XY network of five spins with a mode that stretches two bonds

With Pauli matrices X, Y, Z, and no cut-off on the quanta, whose energy is the unit,
H = h + a†a + gV(a + a†), g = 0.5,
h = −0.5(X₁X₂ + Y₁Y₂ + X₁X₄ + Y₁Y₄ + X₂X₃ + Y₂Y₃ + X₂X₅ + Y₂Y₅ + X₃X₄ + Y₃Y₄ + X₄X₅ + Y₄Y₅),
V = X₂X₃ + Y₂Y₃ + X₄X₅ + Y₄Y₅.
Enclose the lowest energy E.

Bounds are rounded outwards (lower ones down, upper ones up). Gaps come from the printed numbers.

h has the lowest level −3.742. With |A|² = A†A, dropping |a + gV|² leaves h − 0.25V² ≥ −6.699, where
V² = 4 − 2(Z₂Z₃ + Z₄Z₅) + 2(X₂X₃X₄X₅ + X₂X₃Y₄Y₅ + Y₂Y₃X₄X₅ + Y₂Y₃Y₄Y₅).
The bound ignores the commutators
C = [h, V] = −i(X₁Z₂Y₃ − Y₁Z₂X₃ + X₁Z₄Y₅ − Y₁Z₄X₅ − X₂Z₃Y₄ + Y₂Z₃X₄ − Z₂X₃Y₅ + Z₂Y₃X₅ + X₂Y₄Z₅ − Y₂X₄Z₅ + X₃Z₄Y₅ − Y₃Z₄X₅),
D = [V, C] = 2(X₁X₂ + Y₁Y₂ + X₁X₄ + Y₁Y₄) + 4(X₂X₅ + Y₂Y₅ + X₃X₄ + Y₃Y₄) − 4(X₂Z₃Z₄X₅ + Y₂Z₃Z₄Y₅ + Z₂X₃X₄Z₅ + Z₂Y₃Y₄Z₅),
C†C = 12 + 2(X₁X₃ + Y₁Y₃ − Z₁Z₃ + X₁X₅ + Y₁Y₅ − Z₁Z₅) − 8(Z₂Z₄ + Z₃Z₅) + 2(X₁X₂X₃X₄ + X₁Y₂X₃Y₄ − X₁Z₂X₃Z₄ + Y₁X₂Y₃X₄ + Y₁Y₂Y₃Y₄ − Y₁Z₂Y₃Z₄ + X₁X₂X₄X₅ + X₁Y₂Y₄X₅ − X₁Z₂Z₄X₅ + Y₁X₂X₄Y₅ + Y₁Y₂Y₄Y₅ − Y₁Z₂Z₄Y₅ + Z₂X₃Z₄X₅ + Z₂Y₃Z₄Y₅) + 8(X₂X₃X₄X₅ + X₂Y₃X₄Y₅ + Y₂X₃Y₄X₅ + Y₂Y₃Y₄Y₅ + Z₂Z₃Z₄Z₅).

Eigenstates have ⟨[H, Va]⟩ = ⟨(C − V)a − gV²⟩ = 0. Adding cg times this and its adjoint turns the square into |a + g(1 − c)V − gcC|², and leaves h − g²[(1 + c²)V² − c(1 − c)D + c²C†C]. Its lowest level, a lower bound on E for any c, is at least −6.617 at c = 0.03, −6.582 at 0.05, −6.566 at 0.1, −6.652 at 0.15 and −6.841 at 0.2 (near the best of eleven values tried, 10 ms in all). For c = 0.1 the operator is
h − 0.2525V² + 0.0225D − 0.0025C†C = −1.04 − 0.455(X₁X₂ + Y₁Y₂ + X₁X₄ + Y₁Y₄) − 0.005(X₁X₃ + Y₁Y₃ − Z₁Z₃ + X₁X₅ + Y₁Y₅ − Z₁Z₅) − 0.5(X₂X₃ + Y₂Y₃ + X₄X₅ + Y₄Y₅) + 0.505(Z₂Z₃ + Z₄Z₅) + 0.02(Z₂Z₄ + Z₃Z₅) − 0.41(X₂X₅ + Y₂Y₅ + X₃X₄ + Y₃Y₄) − 0.005(X₁X₂X₃X₄ + X₁Y₂X₃Y₄ − X₁Z₂X₃Z₄ + Y₁X₂Y₃X₄ + Y₁Y₂Y₃Y₄ − Y₁Z₂Y₃Z₄ + X₁X₂X₄X₅ + X₁Y₂Y₄X₅ − X₁Z₂Z₄X₅ + Y₁X₂X₄Y₅ + Y₁Y₂Y₄Y₅ − Y₁Z₂Z₄Y₅ + Z₂X₃Z₄X₅ + Z₂Y₃Z₄Y₅) − 0.525(X₂X₃X₄X₅ + Y₂Y₃Y₄Y₅) − 0.505(X₂X₃Y₄Y₅ + Y₂Y₃X₄X₅) − 0.02(X₂Y₃X₄Y₅ + Y₂X₃Y₄X₅ + Z₂Z₃Z₄Z₅) − 0.09(X₂Z₃Z₄X₅ + Y₂Z₃Z₄Y₅ + Z₂X₃X₄Z₅ + Z₂Y₃Y₄Z₅).

The adiabatic bound works with the coordinate q = (a + a†)/2 instead. The zero-point energy of an oscillator of frequency κ gives a†a ≥ (1 − κ²)q² − (1 − κ)/2, and what is left can be minimized at each q. The lowest level of h + qV is concave in q, so it lies above its chords, and its slope is at most 4 in size. At q = −2.4, −2, …, 2.4 it is at least −11.998, −10.469, −8.966, −7.507, −6.119, −4.846, −3.742, −2.885, −2.636, −3.615, −5.003, −6.484, −8.006. With κ = 0.05 the worst piece is −2.954 + 3.7575q + 0.9975q² − 0.475, at q ≈ −1.883, so E ≥ −6.968. A finer and wider grid gives −6.964 at κ = 0.05, and a coherent state at q = −1.9 gives E ≤ −6.479.

Ritz gives −4.737 with 1 quantum, −5.358 with 2, −6.049 with 4, −6.464 with 8 and −6.5021516 with 16. From below, E ≥ x if every 32×32 pivot Fₙ = h + n − x − (n + 1)g²VFₙ₊₁⁻¹V is positive, where a completed square shows Fₙ ≥ n/2 for large n. With that and Ritz at 33 quanta, E is in [−6.5021559, −6.5021558] (60 ms). Relative to the shift from h's level (≈ 2.76) the gaps are 7.1% (square), 2.3% (commutator) and 17% (adiabatic).

uncertified means | h | V² | D | C†C
lowest level at c = 0 | −3.21 | 13.96 | 13.51 | 35.35
at c = 0.1 | −3.01 | 14.58 | 9.62 | 37.88
Ritz state, with ⟨a†a⟩ ≈ 3.5 | −2.95 | 14.71 | 9.24 | 37.95

As g varies, with the lower bounds on the left:
g | square | commutator (c) | adiabatic (κ) | E | coherent state
0.125 | −3.884 | −3.862 (0.15) | −4.099 (0.65) | [−3.852, −3.851] | −3.843
0.25 | −4.350 | −4.271 (0.15) | −4.612 (0.35) | [−4.236, −4.235] | −4.207
0.375 | −5.250 | −5.119 (0.1) | −5.489 (0.15) | [−5.061, −5.060] | −5.024
0.5 | −6.699 | −6.566 (0.1) | −6.964 (0.05) | [−6.503, −6.502] | −6.479
0.75 | −11.354 | −11.263 (0.05) | −11.718 (0.05) | [−11.227, −11.226] | −11.219
1 | −18.205 | −18.148 (0.03) | −18.625 (0) | [−18.127, −18.126] | −18.124